A moment bootstrap for the Hubbard model on the tetragonal lattice of chains at n = 1

Spin-½ electrons move on an infinite three-dimensional lattice. The bond vectors, in the lattice basis, are of two types:
  α (chains): (1,0,0), with t = 1
  β (between chains): (0,1,0), (0,0,1), with t = 0.5
Each site has six bonds.

  H = −Σ_bonds t T_ij + Σ_sites (U/2) q_i²,

with T_ij = Σ_σ (c†_iσ c_jσ + h.c.) and q_i = n_i − 1. Here U = 16. There is n = 1 electron per site, and e is the ground-state energy per site. Which families of operators raise the lower bound on e most?

Bounds on e are rounded outwards (lower ones down, upper ones up). Gaps and percentages come from the rounded bounds.

For any operators O_a, the matrix ⟨O_a† O_b⟩ is positive semidefinite. The expectation values (moments) of a ground state averaged over the symmetries of H, particle–hole included, obey this. So the least energy of all symmetric moments that do, and that have the given density, is a lower bound, which a sum of squares certifies. Sites are named by position, so 100 is the site at (1,0,0). The equation of motion
  [c↑(111), H] = −[c↑(011) + c↑(211)] − 0.5 [c↑(101) + c↑(110) + c↑(112) + c↑(121)] + 16(n↓(111) − ½) c↑(111)
suggests which O to try.

Positive density matrices on single bonds, kept throughout, give e ≥ −1.6569. At that optimum the amplitudes g = ⟨c†_i↑ c_j↑⟩ around a site have Σg² = 6 × 0.3536² ≈ 0.750, above Pauli's limit ⟨n↑⟩(1 − ⟨n↑⟩) = 0.500 × 0.500 ≈ 0.250. Operators are taken from windows: those of radius 0 to 2, counted in bonds, around the sites 000 100 hold 2, 12 and 38 sites. Taking as O every c_i and c†_i in the largest window gives −1.2042. That optimum has Σg² = 6 × 0.1867² ≈ 0.209. The site is empty, spin up, spin down or doubly occupied with probabilities 0.018, 0.482, 0.482 and 0.018, for which Cauchy–Schwarz allows 0.482(√0.018 + √0.018)² ≈ 0.035, so no state has these moments. Adding b_iσ = (2n_i,−σ − 1)c_iσ gives −0.3451. With windows of radius 0, 1 and 2 this bound is −1.6569, −0.3589 and −0.3451.

Upper bounds come from trial states. Uncorrelated sites, filled at random so as to minimize just the on-site terms, have energy 0. A Hartree–Fock state in a doubled cell (local spins up to 0.49, hardly any net spin) gives e ≤ −0.1844. Separate rods holding 2/3 of the bonds, in matrix-product states of bond dimension 120, give e ≤ −0.1876. A gap is the distance from a lower bound to −0.1876, relative to the energy 0.1876 gained over the uncorrelated sites.

Each round now tries every remaining family and keeps the best. One-site operators fill the window of radius 2, and the others that of radius 1, which has 15 bonds. Here a pair i, j is a bond; l is two bonds from i; S is the spin. Adjoints and all spin components are included. The 4-site ρ is the density matrix of the sites 000 001 100 101. A ground state also has ⟨[H, O]⟩ = 0, which is tried for number-conserving O of low degree whose equation needs no new moments. Each entry is the rise of the rounded lower bound, in percent of the distance 0.1575 from −0.3451 to the upper bound, and 0 stands for anything under 0.05.
family | new moments at first | round 1 | round 2 | round 3 | round 4 | round 5 | round 6
{n_i, n_i², S_i, c†_i c_j} | 165 | 0 | 0 | 0 | 0 | 0 | 0
{c_i c_i, c_i c_j} | 58 | 0 | 0 | 0 | 0 | 0 | 0
q_i c_j | 80 | 9.5 | 0.4 | 0 | 0.1 | 0.1 | kept
S_i c_j | 98 | 48.0 | kept | kept | kept | kept | kept
c†_i c_j c_j | 79 | 0.9 | 0.2 | 0 | 0.1 | 0.1 | 0.1
S_i S_j | 38 | 0 | 0 | 0 | 0 | 0 | 0
S_i b_j | 98 | 39.4 | 10.8 | kept | kept | kept | kept
q_i b_j | 80 | 9.0 | 0.1 | 0 | 0.1 | 0.1 | 1.2
c†_i c_l | 150 | 0 | 0 | 0 | 0 | 0 | 0
S_i c_l | 275 | 4.8 | 8.3 | 6.2 | kept | kept | kept
4-site ρ | 160 | 0 | 2.5 | 2.5 | 0.4 | kept | kept
⟨[H, O]⟩ = 0 | 0 | no equations | no equations | no equations | no equations | no equations | no equations
Once S_i c_j is in, the gain from 4-site ρ grows from 0% to 2.5%. Most of what S_i b_j offered in round 1 is also supplied by S_i c_j. Most of what q_i c_j offered in round 1 is also supplied by S_i c_j.

In the ladder each row adds to those above it. The last columns are some uncertified means at one optimum. Sums and limits use their unrounded values.
added | moments | largest matrix | seconds for this solve alone | lower bound | gap | q_i² | T_ij on α | T_ij on β | S_i·S_j on α | S_i·S_j on β | Σg² | its Cauchy–Schwarz limit
bonds only | 13 | 4 | <0.1 | −1.6569 | 783% | 0.146 | 1.414 | 1.414 | −0.640 | −0.640 | 0.750 | 0.125
c_i | 28 | 38 | <0.1 | −1.2042 | 542% | 0.036 | 0.747 | 0.747 | −0.723 | −0.723 | 0.209 | 0.035
b_i | 56 | 76 | <0.1 | −0.3451 | 84% | 0.037 | 0.434 | 0.209 | −0.536 | −0.363 | 0.034 | 0.036
S_i c_j | 154 | 106 | 0.2 | −0.2695 | 44% | 0.034 | 0.379 | 0.161 | −0.434 | −0.246 | 0.024 | 0.033
S_i b_j | 293 | 136 | 0.5 | −0.2525 | 35% | 0.032 | 0.359 | 0.148 | −0.445 | −0.247 | 0.022 | 0.031
S_i c_l | 698 | 196 | 3 | −0.2428 | 29% | 0.031 | 0.352 | 0.139 | −0.432 | −0.189 | 0.020 | 0.030
4-site ρ | 834 | 196 | 2 | −0.2422 | 29% | 0.031 | 0.352 | 0.138 | −0.431 | −0.192 | 0.020 | 0.030
q_i c_j | 992 | 226 | 4 | −0.2420 | 29% | 0.031 | 0.351 | 0.138 | −0.431 | −0.191 | 0.020 | 0.030
q_i b_j | 1166 | 256 | 5 | −0.2401 | 28% | 0.031 | 0.351 | 0.134 | −0.431 | −0.194 | 0.020 | 0.030
all the others at once | 1749 | 286 | 10 | −0.2375 | 27% | 0.031 | 0.345 | 0.140 | −0.419 | −0.185 | 0.020 | 0.030
A spin with six neighbours has Σ_j S_i·S_j ≥ −2. In the row 'b_i', a site holds a spin with probability 0.963, which allows −1.926, yet the sum is −2.525. The later rows respect this to 0.01.

From the bound −0.2401 after round 6, leaving out b_i costs 0.1094; c_i costs 0.1006; S_i b_j costs 0.0153; S_i c_j costs 0.0129; S_i c_l costs 0.0046; q_i c_j costs 0.0020; q_i b_j costs 0.0019; 4-site ρ costs 0.0002.

The gap 0.0499 of the best bound splits among the terms of H by the difference of their uncertified means:
term | coefficient per site | mean in the bound | in the best trial state | part of the gap
q_i² | 8 | 0.0309 | 0.0222 | −0.070
T_ij on α bonds | −1 | 0.3450 | 0.3128 | 0.032
T_ij on β bonds | −1 | 0.1399 | 0.0524 | 0.088

Result: −0.2375 ≤ e ≤ −0.1876, a gap of 27%. The best mean-field energy found, −0.1844, is too high by 0.0032 to 0.0531.